The ground-state spin of Mn₆ as an offset stack of two triangles

All 6 sites are Mn³⁺ (s = 2). H = Σ J Sᵢ·Sⱼ over 9 bonds (model values, cm⁻¹):
J = 20 on 2–4, 3–5
J = 10 on 4–6
J = 6 on 1–2, 1–3
J = −4 on 2–3, 3–4, 4–5, 5–6
Without diagonalizing, which total spin from 0 to 12 has the least energy E(S)? M is the total Sᶻ.

Bounds are rounded outwards (lower ones down, upper ones up) unless marked “about”. Differences and the percentage come from the printed bounds.

Lieb–Mattis fails on the loop 2–3–4–2, with its 1 antiferromagnetic bond. A best collinear state turns 2, 3, 6 down and frustrates 3–4, 5–6, for an energy −312 + 2×32 = −248 and |M| = 0.

S(A) sums the spins on the sites A, and a ⊗ b → c gives the sizes of two spins and of their sum. In a coupled state Sᵢ acts as gᵢS(A) (projection theorem), with g = 1 at first. Joining A to B adds the energy K times the product S(A)·S(B), where K = Σ J gᵢgⱼ over the bonds between them:
  Align S(1,5) to 4: g = 1/2.
  Align S(2,6) to 4: g = 1/2.
  S(2,6) with S₄, 4 ⊗ 2 → 2: product (6 − 20 − 6)/2 = −10, K = 20×(1/2) + 10×(1/2) = 15, energy −150; g scales by (20 − 10)/6 = 5/3 and −2/3.
  S(1,5) with S₃, 4 ⊗ 2 → 2: product (6 − 20 − 6)/2 = −10, K = 6×(1/2) + 20×(1/2) = 13, energy −130; g scales by (20 − 10)/6 = 5/3 and −2/3.
  S(1,3,5) with S(2,4,6), 2 ⊗ 2 → 0: product (0 − 6 − 6)/2 = −6, K = 6×(5/6)×(5/6) − 2×4×(−2/3)×(5/6) − 4×(−2/3)×(−2/3) − 4×(5/6)×(5/6) = 73/18, energy −73/3.
So min E ≤ −150 − 130 − 73/3 = −913/3, with S = 0. A matrix-product state certifies E(0) ≤ −313.64. Any sector with a lower bound above that is out.

Split H − 46M into solvable pieces, whose minima add up to a lower bound. M′ is a piece's own M:
  6 S₁·S₂ − 18M′ is least at 2 ⊗ 2 → 2: 6×(−3) − 18×2 = −54
  −4 S₂·S₃ is least at 2 ⊗ 2 → 4: 4×(−4) = −16
  16 S₂·S₄ − 16M′ is least at 2 ⊗ 2 → 0: 16×(−6) − 16×0 = −96
  −4 S₃·S₄ is least at 2 ⊗ 2 → 4: 4×(−4) = −16
  14 S₃·S₅ − 22M′ is least at 2 ⊗ 2 → 1: 14×(−5) − 22×1 = −92
  −4 S₄·S₅ is least at 2 ⊗ 2 → 4: 4×(−4) = −16
  6 S₄·S₆ − 18M′ is least at 2 ⊗ 2 → 2: 6×(−3) − 18×2 = −54
  −4 S₅·S₆ is least at 2 ⊗ 2 → 4: 4×(−4) = −16
  6 S₃·S(1,5) − 24M′ is least at 2 ⊗ 4 → 3: 6×(−7) − 24×3 = −114
  4 S₄·S(2,6) − 12M′ is least at 2 ⊗ 4 → 2: 4×(−10) − 12×2 = −64
Bonds in several pieces get their full J: 16 + 4 = 20 on 2–4; 14 + 6 = 20 on 3–5; 6 + 4 = 10 on 4–6. The pieces' fields total 24 + 18 = 42 on 1; 18 + 16 + 12 = 46 on 2, 4; 24 + 22 = 46 on 3, 5; 18 + 12 = 30 on 6. The field missing on single spins costs at most 4×2 + 16×2 = 40. The sum is −54 − 16 − 96 − 16 − 92 − 16 − 54 − 16 − 114 − 64 − 40 = −578, so at M = S, E(S) ≥ −578 + 46S. That reaches −313.64 at S ≈ 5.75, and excludes S ≥ 6.

A moment bound minimizes ⟨H⟩ requiring only ⟨O†O⟩ ≥ 0 for spin polynomials O of a given degree (at degree 3, scalars and vectors on connected sites), and that S² acts as S(S+1) in the moments used. Optimality adds two facts about a sector's lowest state: ⟨[H, Sᵢ·Sⱼ×Sₖ]⟩ = 0, and ⟨[O, [H, O]]⟩ ≥ 0 for O = Σ c Sᵢ·Sⱼ. Certified bounds on E(S) (costs are for S = 0), with a dash where one wasn't run:
S | multiplets | degree 1 (15 moments, <0.1 s) ≥ | degree 2 (135, <0.1 s) ≥ | + optimality (135, <0.1 s) ≥ | + degree 3 (583, 3 s) ≥ | trial ≤
0 | 65 | −372.01 | −314.44 | −314.31 | −313.69 | −313.64
1 | 180 | −373.01 | −314.91 | −314.75 | −313.62 | −313.54
2 | 260 | −371.42 | −312.99 | – | – | −311.29
3 | 295 | −363.98 | −305.79 | – | – | –
4 | 285 | −348.13 | −289.25 | – | – | –
5 | 240 | −323.40 | −259.36 | – | – | –
The spins not listed are already excluded.

Degree 1 removes none; degree 2 removes S = 2 to 5; optimality removes none; degree 3 removes S = 1. E(0) is enclosed to 0.05 cm⁻¹ (0.016% of 313.64). So the ground state has S = 0, as the collinear state suggests. The lowest level of another spin lies between −313.62 + 313.64 = 0.02 and −313.54 + 313.69 = 0.15 cm⁻¹ higher. In H − hM, no higher spin crosses before h = 0.02 cm⁻¹, about 0.021 T at g = 2 (0.9337 cm⁻¹ per tesla).

Uncertified ⟨Sᵢ·Sⱼ⟩ at S = 0 in the last relaxation (trial state in brackets): −4.67 (−4.67) on 1–2, −3.44 (−3.46) on 1–3, 2.78 (2.79) on 2–3, −4.99 (−4.99) on 2–4, −2.15 (−2.16) on 3–4, −5.70 (−5.70) on 3–5, 2.32 (2.33) on 4–5, −5.00 (−5.00) on 4–6, −2.65 (−2.67) on 5–6.